The Hartree–Fock weight in hexafluorobenzene, from energy moments

Hexafluorobenzene, C₆F₆, has the SMILES Fc1c(F)c(F)c(F)c(F)c1F, whose order numbers its heavy atoms. It is held planar, with these (y, z) in Å and their images under y → −y and z → −z: F1 (0, 2.73), C2 (0, 1.39), C3 (−1.21, 0.70), F4 (−2.36, 1.37). Ĥ is the Coulomb Hamiltonian of 16 of its 18 valence π electrons (74 electrons in all are frozen) in 11 orbitals: π₂² π₃² π₄² π₅² π₆² π₇² π₈² π₉² of Hartree–Fock (RHF) in 6-31G, and the 3 virtual π combinations closest to the STO-3G space. Its rounded integrals define a finite-basis problem, not the continuum one. Energies are in mEh, with totals counted from E(RHF) = −823.488 Eh. The Fock levels are π₂ −762, π₃ −759 (25% each on F1 and F8), π₄ −736, π₅ −733 (32% each on F1 and F8), π₆ −727 (18% each on F1 and F8), π₇ −557, π₈ −414 (27% each on C2 and C7), π₉ −411, π₁₀ 117, π₁₁ 120 (31% each on C2 and C7) and π₁₂ 341. Percentages are uncertified weights of orbitals on atoms and, below, of vectors in excitations i → a of the RHF determinant (only the largest are listed).

ψ is the lowest of 2335 ¹Ag states (in D₂h), with energy E₀. Bound w = |⟨Φ|ψ⟩|², for the RHF determinant Φ, from its Lanczos coefficients a_k (diagonal) and b_k, which encode its energy moments, and a sharp floor under the second level. Bounds are rounded outwards. Widths are taken from the printed bounds; other table entries, intermediate steps and diagnostics use unrounded values.

As exceptions, (V/D)², the share of the variance and the share of the slack come from the printed numbers.

The second ¹Ag level (33% π₇ → π₁₁), rounded down, is β = 281. A verified Cholesky factorization of Ĥ − β plus a rank-one term proves that only ψ lies below it (this step needs the whole matrix, and is not timed below). So w is Φ's whole weight below 281. These are the heaviest excitations in ψ, each with the norm V and mean energy D of its part of ĤΦ, and the first-order weight (V/D)² (all uncertified):
excitation | coupling V | energy D | (V/D)² | weight in ψ
π₈ π₉ → π₁₀ π₁₁ | 97 | 699 | 0.019 | 0.027
π₉² → π₁₀² | 78 | 593 | 0.017 | 0.019
π₈² → π₁₁² | 78 | 602 | 0.017 | 0.019
π₇ π₉ → π₁₀ π₁₂ | 72 | 1110 | 0.0042 | 0.010
π₇ π₈ → π₁₁ π₁₂ | 73 | 1117 | 0.0043 | 0.010

Their V² make up 59% of the variance, b₁² = 232.40². With a₁ = 0, Cantelli's inequality gives w ≥ 281²/(281² + 232.40²) ≈ 0.593. Next, a₂ = 891.86, so the Ritz values are 445.93 ∓ √(445.93² + 232.40²) = −56.93 and 948.79. As E₀ is below the first, averaging (Ĥ − 948.79)² in Φ gives w ≤ (232.40² + 948.79²)/1005.72² ≈ 0.944 (Gauss). For the other side, the pivots of the Lanczos matrix minus β start from d₁ = −281, with d₂ = 891.86 − 281 + 232.40²/281 = 803.1. Closing the chain with a* = β + b₂²/d₂ = 281 + 483.77²/803.1 = 572.4 makes β an eigenvalue, with the levels −86.6, 281 and 1269.9 (Gauss–Radau) and the lowest eigenvector (1, −0.3728, 0.2736). No spectrum with these moments has less weight below β (Chebyshev–Markov–Stieltjes), so w ≥ 1/(1 + 0.3728² + 0.2736²) ≈ 0.823.

Repeating this for 8 steps (17 ms to find a_k and b_k), the lowest levels also enclose E₀ (Lehmann, Ritz). The last column uses the uncertified w = 0.8975:
k | a_k | b_k | d_k | a* | E₀ ≥ | E₀ ≤ | w ≥ | w ≤ | width/(1 − w)
1 | 0 | 232 | −281 | 89 | −192.3 | 0 | 0.593 | 1 | 4.0
2 | 892 | 484 | 803 | 572 | −86.7 | −56.9 | 0.823 | 0.944 | 1.2
3 | 1418 | 730 | 846 | 912 | −75.0 | −67.3 | 0.873 | 0.915 | 0.41
4 | 1933 | 950 | 1021 | 1165 | −72.4 | −70.1 | 0.887 | 0.904 | 0.17
5 | 2580 | 1117 | 1415 | 1163 | −71.54 | −70.84 | 0.8932 | 0.8991 | 0.058
6 | 3041 | 1244 | 1878 | 1106 | −71.22 | −71.01 | 0.8960 | 0.8979 | 0.019
7 | 3645 | 1584 | 2540 | 1270 | −71.106 | −71.051 | 0.89700 | 0.89756 | 0.0055
8 | 4035 | 1571 | 2766 | 1174 | −71.074 | −71.060 | 0.89734 | 0.89749 | 0.0015

At k = 3, 58% of the slack is in the lower bound, whose spectrum puts 0.084 at 281. The true second level has 6.0×10⁻⁶, and the heaviest excited levels have 0.047 at 429 (29% π₈ π₉ → π₁₀ π₁₁), 0.021 at 430 (31% π₇ → π₁₁) and 0.0095 at 902 (16% π₇ π₈ → π₁₁ π₁₂), uncertified. Lowering β to 105 or −1 would leave w ≥ 0.784 or 0.456. Knowing E₀ = −71.06 would give Eckart's w ≥ 281/352.06 ≈ 0.798, and Gordon's w ≤ 1/(1 + (71.06/232.40)²) ≈ 0.915, and then [0.882, 0.901] at k = 2, [0.8933, 0.8982] at k = 3 and [0.8961, 0.8976] at k = 4.